13 repelling beads joined by 16 springs

Classical beads a to m move in three dimensions. Each of the springs ab, af, bc, bd, bj, de, dh, dm, ef, fg, fk, gh, hi, hj, jk, jl has the energy r²/2, and each of the 78 pairs of beads adds 1/r, r being their distance. Springs can cross. Enclose the lowest energy E₀.

Bounds are rounded outwards (lower ones down, upper ones up), the best c down, and energies in other dimensions up. Gaps come from the printed bounds.

For any w > 0, 1/r ≥ m(w) − wr²/2 with m = (3/2)w^(1/3), and equality at w = 1/r³. Giving each pair a weight w leaves Σ m(w) plus a quadratic form in the positions, with the matrix Ω = L − L(w), where L is the springs' graph Laplacian and L(w) that of the weights. So Ω ⪰ 0 proves E₀ ≥ Σ m(w).

Equal weights. The degrees are 2, 4, 1, 4, 2, 4, 2, 4, 1, 4, 2, 1, 1, and det(λ − L) = λ(λ³ − 7λ² + 12λ − 5)²(λ³ − 9λ² + 18λ − 9)(λ³ − 9λ² + 22λ − 13). Its lowest nonzero root, 0.6228, must cover the eigenvalue 13w of L(w), so w = 0.0479 (rounded down) and E₀ ≥ 42.49.

Paths. There are 16, 32, 24, 6 pairs at graph distances D = 1, 2, 3, 4. Try w = c/D³. By Cauchy–Schwarz a pair's r² is at most D times the sum of r² along a shortest path, so it loads each spring there by c/D², shared equally among such paths. The loads, divided by c, are
bd bj dh hj: 1 + 5/4 + (19/3)/9 + (7/3)/16 = 3.0995
bc dm hi jl: 1 + 3/4 + 6/9 + 2/16 = 2.5417
ab de gh jk: 1 + 4/4 + 4/9 + 1/16 = 2.5069
af ef fg fk: 1 + 4/4 + (5/3)/9 + (2/3)/16 = 2.2269
Loads up to 1 keep Ω ⪰ 0, so c ≈ 0.3226. The unrounded c gives m ≈ 1.0288, 0.5144, 0.3429, 0.2572 and E₀ ≥ 42.69. Testing Ω directly allows c = 0.475, for 48.57.

Free weights. E is convex in the Gram matrix of the beads, so its minimum in 12 dimensions is easy to find, and its unrounded distances give the best w, here rounded down.
pairs | D | r | w | m
ab de gh jk | 1 | 1.388 | 0.374 | 1.0807
af ef fg fk | 1 | 1.380 | 0.38 | 1.0865
bc dm hi jl | 1 | 1.412 | 0.355 | 1.0621
bd bj dh hj | 1 | 1.610 | 0.239 | 0.9309
ac em gi kl | 2 | 2.315 | 0.0806 | 0.6479
ad aj be bk dg eh gj hk | 2 | 2.220 | 0.0913 | 0.6754
ae ak eg gk | 2 | 1.866 | 0.153 | 0.8023
ag ek | 2 | 2.639 | 0.0543 | 0.5680
bf df fh fj | 2 | 2.113 | 0.106 | 0.7099
bh dj | 2 | 2.276 | 0.0847 | 0.6587
bl bm cd cj di hl hm ij | 2 | 2.719 | 0.0497 | 0.5515
ah bg dk ej | 3 | 2.817 | 0.0447 | 0.5323
al am ce ck ei gl gm ik | 3 | 3.409 | 0.0252 | 0.4398
bi ch dl jm | 3 | 3.577 | 0.0218 | 0.4190
cf fi fl fm | 3 | 3.422 | 0.0249 | 0.4380
cl cm il im | 3 | 3.355 | 0.0264 | 0.4466
ai cg el km | 4 | 4.229 | 0.0132 | 0.3545
ci lm | 4 | 4.744 | 0.00936 | 0.3161
Ω has the diagonal 0.514, 2.254, 0.293, 2.254, 0.514, 1.956, 0.514, 2.254, 0.293, 2.254, 0.514, 0.293, 0.293, and exact elimination finds only the positive pivots 0.514, 1.49, 0.08, 1.44, 0.233, 0.434, 0.212, 0.731, 0.004, 0.233, 0.002, 0.001. So E₀ ≥ 50.462. Weights of 14 digits (0.02 s) give 50.488862, and with the best of 150 descents in 3D,
50.488862 ≤ E₀ ≤ 50.488863.

Relative to the upper bound, the gap is 16% with equal weights, 15% with paths, 3.8% with the best c and under 0.0001% with free weights. The relaxed optimum spans 3 dimensions (numerically), with Σx² = 17.3, 17.3, 11.0 along its principal axes. The best energies found in 1D (78.3913) and in 2D (53.4763) obey the same bound.